A one-dimensional cluster A₂B with contact forces

The real line holds two bosons A of mass 4 and one particle B of mass 9. H = Σpᵢ²/2mᵢ + Σgᵢⱼδ(xᵢ − xⱼ) over three pairs (ħ = 1), where g(AA) = −2 and g(AB) = −1. Is A₂B stable, and where is the bottom E of its spectrum?

Decimal bounds, including those on the margin of stability, are rounded outwards (lower ones down, upper ones up). Percentages come from the printed bounds.

A pair of reduced mass μ has the cusp exp(−κ|x|), with κ = −μg: κ(AA) = 2 × 2 = 4 and κ(AB) = 1 × 36/13 = 36/13. So A₂ is bound at −½ × 4 × 2 = −4 and AB is bound at −½ × 36/13 × 1 = −18/13.

Hall–Post: the internal kinetic energy is the sum of the pairs' relative ones with weights (mᵢ + mⱼ)/17, and each weight divides that pair's energy. That gives E ≥ −4/(8/17) − 2 × (18/13)/(13/17) = −4097/338 ≥ −12.1214.

Barta: E is at least the least Hψ/ψ of any positive ψ. The product ψ of the three cusps cancels every δ, and decays in each gap at the rate a = Σκ of the pairs spanning it. With vᵢ = −∂ᵢ ln ψ/mᵢ, the two orderings up to reflection have
ordering | a | v | Hψ/ψ = −Σ½mv² | probability
AAB | 88/13, 72/13 | −22/13, 4/13, 8/13 | −968/169 − 32/169 − 288/169 = −1288/169 | 22/31
ABA | 88/13, 88/13 | −22/13, 0, 22/13 | −968/169 − 968/169 = −1936/169 | 9/31
The least value, in ABA, proves E ≥ −1936/169 ≥ −11.4557. The probabilities go as 1/Πa, halved for ABA with no separate mirror image, and averaging gives E ≤ −3520/403 ≤ −8.7344.

The v need not be a gradient. Squaring ∂ᵢ + mᵢvᵢ proves E ≥ −max Σ½mv² whenever the separation speeds of two neighbours, before and after their exchange, add up to at least −2g: 4 for AA and 2 for AB. The optimum rounds to this, with v reversed and negated in mirror images.
ordering | v | Σ½mv²
AAB | −1.8, 0.2, 0.71 | 8.82845
ABA | −1.49, 0, 1.49 | 8.8804
In AAB, for instance, AA has 2 × 2 = 4 and AB has 0.51 + 1.49 = 2 with ABA. Hence E ≥ −8.8804.

For an upper bound, let the rate in a gap depend freely on the two groups that it separates: a = 6.7 for A–AB and 6 for B–A₂.
ordering | probability | v | Σ½mv² | contacts Σga
AAB | 0.6907 | −1.675, 0.175, 2/3 | 7.673 | −13.4 − 6 = −19.4
ABA | 0.3093 | −1.675, 0, 1.675 | 11.22 | −6.7 − 6.7 = −13.4
The unrounded entries give E ≤ −8.7738, and sums of 3, 8 and 24 such functions, with identical particles told apart and then symmetrized, give −8.7836, −8.8038 and −8.8059 (0.36 s).

Against E ≤ −8.8059, relative gaps are 38% for Hall–Post, 30% for Barta and 0.46% for the unrounded v, whose bound is −8.8467 (3 ms). Uncertified, the optimum's multipliers (and the trial state) give probability 0.650 (0.672) to AAB and 0.350 (0.328) to ABA, while ⟨δ⟩ is 4.68 (4.64) for AA and 4.16 (4.16) for AB.

Thresholds are −4 for B + A₂ and −18/13 for A + AB. So A₂B is stable, by at least 4.8059 and at most 4.8467, against B + A₂.